One electron on the bare nuclei of cyclopropane

The 9 nuclei of C₃H₆ are fixed by this idealized Z-matrix, in bohr and degrees:
C1
C2 C1 2.85
C3 C2 2.85 C1 60
H4 C1 2.05 C2 118 C3 108
H5 C1 2.05 C2 118 C3 −108
H6 C2 2.05 C1 118 C3 108
H7 C2 2.05 C1 118 C3 −108
H8 C3 2.05 C1 118 C2 108
H9 C3 2.05 C1 118 C2 −108
One nonrelativistic electron in ℝ³ has H = −½Δ − Σ Zᵢ/rᵢ in atomic units. We enclose the deepest levels of this ion, C₃H₆²³⁺.

Bounds are rounded outwards (lower ones down, upper ones up). Percentages come from the printed numbers.

Near a nucleus Z, the other 8 attract by Φ + U₁ + U₂ + …, where the multipole Uₗ has the angular mean square (Mₗrˡ)²/(2l+1), so M₁ is the field. Its 1s level should be near e = −Z²/2 − Φ. Distances are shown rounded, but all sums use them unrounded.
C1: Φ = 2×6/2.85 + 2×1/2.05 + 4×1/4.22 ≈ 6.134, so e ≈ −24.134. The fields, 0.74 from C2, 0.74 from C3, 0.24 from H4, 0.24 from H5 and 4 more, combine to M₁ = 1.18; M₂ = 0.326 and M₃ = 0.193.
C2: Φ = 2×6/2.85 + 4×1/4.22 + 2×1/2.05 ≈ 6.134, so e ≈ −24.134. The fields, 0.74 from C1, 0.74 from C3, 0.24 from H6, 0.24 from H7 and 4 more, combine to M₁ = 1.18; M₂ = 0.326 and M₃ = 0.193.
C3: Φ = 2×6/2.85 + 4×1/4.22 + 2×1/2.05 ≈ 6.133, so e ≈ −24.133. The fields, 0.74 from C1, 0.74 from C2, 0.24 from H8, 0.24 from H9 and 4 more, combine to M₁ = 1.18; M₂ = 0.326 and M₃ = 0.193.

Cutting space into disjoint balls and their exterior, with Neumann conditions, lowers every level. For a nucleus alone in a ball of radius d, the slopes of hydrogen's regular s and p solutions at Zd give floors, in units of Z²: C (d = 0.9) has its first two levels above −0.504×36 and −0.183×36; H (d = 0.6) has no level under −2.557. In C1's ball the others attract by at most Σ Z/(distance − 0.9) ≈ 2×6/1.95 + 2×1/1.15 + 4×1/3.32, which rounds up to 9.1. The exterior's potential is harmonic, so it is lowest on some ball's surface. For each ball, here are that attraction, the floors under its first two levels, and the floor under the potential on its surface.
ball | others | first | second | surface
C1, C2, C3 | 9.1 | −27.3 | −15.7 | −15.8
H4 (the worst H) | 8.7 | −11.3 | – | −10.4
So at most 3 levels lie under ρ = −15.8, set by C1's surface, and the ground energy is at least −27.3, against −288 for the united atom.

With that count, Temple's lower bound lies about σ²/(−15.8 − e) under the energy of a trial function with variance σ². A plain 1s has σ² ≈ M₁²/Z² + 9M₂²/2Z⁴ + 45M₃²/Z⁶. The factor 1 + Σ Uₗ(1/(lZ²) + r/((l+1)Z)), over l ≤ L, cancels those multipoles and gains about 9M₁²/4Z⁴ + 15M₂²/2Z⁶ + 525M₃²/8Z⁸.
C1: σ² ≈ 1.18²/36 + 0.326²/288 + 0.193²/1037 ≈ 0.039, and with every remainder bounded it is at most 0.040, costing 0.040/8.33 = 0.0048. Polarizing gains 0.0024 + 1.7×10⁻⁵ + 1.5×10⁻⁶, and leaves σ² ≤ 0.00067, 0.00011, 6.5×10⁻⁵ for L = 1, 2, 3.
C2: σ² ≈ 1.18²/36 + 0.326²/288 + 0.193²/1037 ≈ 0.039, and with every remainder bounded it is at most 0.040, costing 0.040/8.33 = 0.0048. Polarizing gains 0.0024 + 1.7×10⁻⁵ + 1.5×10⁻⁶, and leaves σ² ≤ 0.00067, 0.00011, 6.5×10⁻⁵ for L = 1, 2, 3.
C3: σ² ≈ 1.18²/36 + 0.326²/288 + 0.193²/1037 ≈ 0.039, and with every remainder bounded it is at most 0.040, costing 0.040/8.33 = 0.0048. Polarizing gains 0.0024 + 1.7×10⁻⁵ + 1.5×10⁻⁶, and leaves σ² ≤ 0.00067, 0.00011, 6.5×10⁻⁵ for L = 1, 2, 3.

Lehmann's method treats the 3 functions together: if (H−λ)(H−ρ) is negative on the span of m of them, m levels lie between λ and ρ. Terms between sites are bounded by Cauchy–Schwarz. This and Ritz's upper bounds take 0.3 s of interval arithmetic. The table has each level's enclosure without polarization, its widths before rounding as L grows, and the best enclosure.
level | near | L=0 | widths at L=1, 2, 3 | best | width/Φ
1 | C1/C2 | [−24.1394, −24.1339] | 0.0008, 0.0007, 0.0008 | [−24.1372, −24.1363] | 0.01%
2 | C1/C2/C3 | [−24.1388, −24.1334] | 0.0008, 0.0007, 0.0008 | [−24.1366, −24.1358] | 0.01%
3 | C2/C3 | [−24.1383, −24.1328] | 0.0007, 0.0007, 0.0008 | [−24.1360, −24.1352] | 0.01%

C2 and C3, 2.85 apart, have an element of H − e of at most 0.0005 between their functions, which limits the widths more than σ² does. Levels 2 and 3 aren't resolved, and differ by at most 0.0014. Only the rounding of the Z-matrix makes Φ differ within {C1, C2, C3}, which symmetry would make equivalent. The balls' −27.3 was 13% too low.